A two-dimensional exciton near a dielectric interface

At the distance d = 1 begins a medium with 1/3 times the permittivity, so v = 1/r + 0.5/√(r² + 4). In excitonic units the relative motion in the continuum plane has H = −½∇² + V, with V = −v. Enclose E, the lowest level with angular momentum m = 1.

Bounds are rounded outwards (lower ones down, upper ones up), and coefficients so as to lower each tangent and raise the parabola. Gaps and percentages come from the printed numbers.

On radial functions, with measure r dr, H = −½(d²/dr² + (1/r)d/dr) + 0.5/r² + V. Near 0, v ≈ 1/r + 0.25, and far out v ≈ 1.5/r − 1/r³. Since V ≥ −1.5/r, the Coulomb level with no nodes, n = 3/2, gives E ≥ −1.5²/(2·1.5²) = −1/2. V is convex in 1/r, so it lies above its tangent at r = 1.9, −0.0953 − 1.164/r. Hence E ≥ −0.0953 − 1.164²/(2·1.5²) ≥ −0.3964. V is concave in r², so it lies below the parabola −0.648 + 0.01992r² that touches at r = 3.2. Its frequency is ω = √0.03984, so E ≤ −0.648 + 2ω ≤ −0.248.

The positive function ψ = r (r + 2.1)^(0.42) exp(−0.87r) has
  Hψ/ψ = V − 0.37845 + 1.005/r + 0.6654/(r + 2.1) + 0.1218/(r + 2.1)².
Interval arithmetic shows that this exceeds −0.385 everywhere, so by Barta's theorem E does too.
Some values, each from the unrounded v:
r | r·v | V | tangent | parabola | Hψ/ψ
0.08 | 1.02 | −12.7 | −14.6 | −0.648 | −0.235
0.3 | 1.07 | −3.58 | −3.98 | −0.646 | −0.311
0.6 | 1.14 | −1.91 | −2.04 | −0.641 | −0.346
1 | 1.22 | −1.22 | −1.26 | −0.628 | −0.370
2 | 1.35 | −0.677 | −0.677 | −0.568 | −0.383
3 | 1.42 | −0.472 | −0.483 | −0.469 | −0.380
4 | 1.45 | −0.362 | −0.386 | −0.329 | −0.377
6 | 1.47 | −0.246 | −0.289 | 0.0691 | −0.373
10 | 1.49 | −0.149 | −0.212 | 1.34 | −0.371

Temple's E ≥ ⟨H⟩ − variance/(ρ − ⟨H⟩) needs a floor ρ under all but one level of m = 1. The tangent at r = 4.5, with n = 5/2, gives −0.0168 − 1.382²/(2·2.5²) ≥ −0.1696. That is used as ρ. The trial φ = r (1 + (73/300)r)exp(−0.91r) has Hφ = r (−0.1038 − (604513/6000000)r)exp(−0.91r) + (V + 1/r)φ, so ⟨H⟩ ≈ 0.2862 − 0.6642 = −0.3780, the first term being kinetic, with variance 5.04e-5. Subtracting 5.04e-5/0.208 gives E ≥ −0.3783.

Lehmann's and Ritz's bounds from r (1 + (α − 2/3)r)exp(−αr), with a geometric sequence of α chosen afresh in each row. The moments (uncertified) are Ritz's, and the variance is that of the mixture with the highest Temple bound. Gaps are relative to the binding at the best upper bound.
functions | first α | ratio | ⟨r⟩ | ⟨v⟩ | variance | lower | upper | gap/binding | seconds, given the α
1 | 0.91 | – | 2.60 | 0.664 | 5.0e-5 | −0.37821 | −0.37795 | 6.9e-4 | 0.009
2 | 0.63 | 1.5 | 2.55 | 0.676 | 1.3e-5 | −0.378149 | −0.378100 | 1.3e-4 | 0.01
3 | 0.88 | 1.3 | 2.55 | 0.676 | 2.2e-7 | −0.3781052 | −0.3781041 | 2.9e-6 | 0.01
5 | 0.9 | 1.2 | 2.55 | 0.676 | 2.5e-8 | −0.378104508 | −0.378104441 | 1.8e-7 | 0.02

So −0.378104508 ≤ E ≤ −0.378104441. Half of the variance comes from r < 2.7 with one function, and from r < 5.5 with 5. Relative to the binding energy, the earlier lower bounds fall short of the best upper one by 32% (Coulomb), 4.8% (tangent) and 1.8% (Barta).

Varying d:
d | tangent | parabola | lower | upper
0.35 | −0.4723 | −0.274 | −0.45181 | −0.45180
0.7 | −0.4278 | −0.261 | −0.40615 | −0.40614
1 | −0.3964 | −0.248 | −0.37811 | −0.37810
1.4 | −0.3648 | −0.234 | −0.35106 | −0.35105
2.8 | −0.3055 | −0.1986 | −0.30076 | −0.30075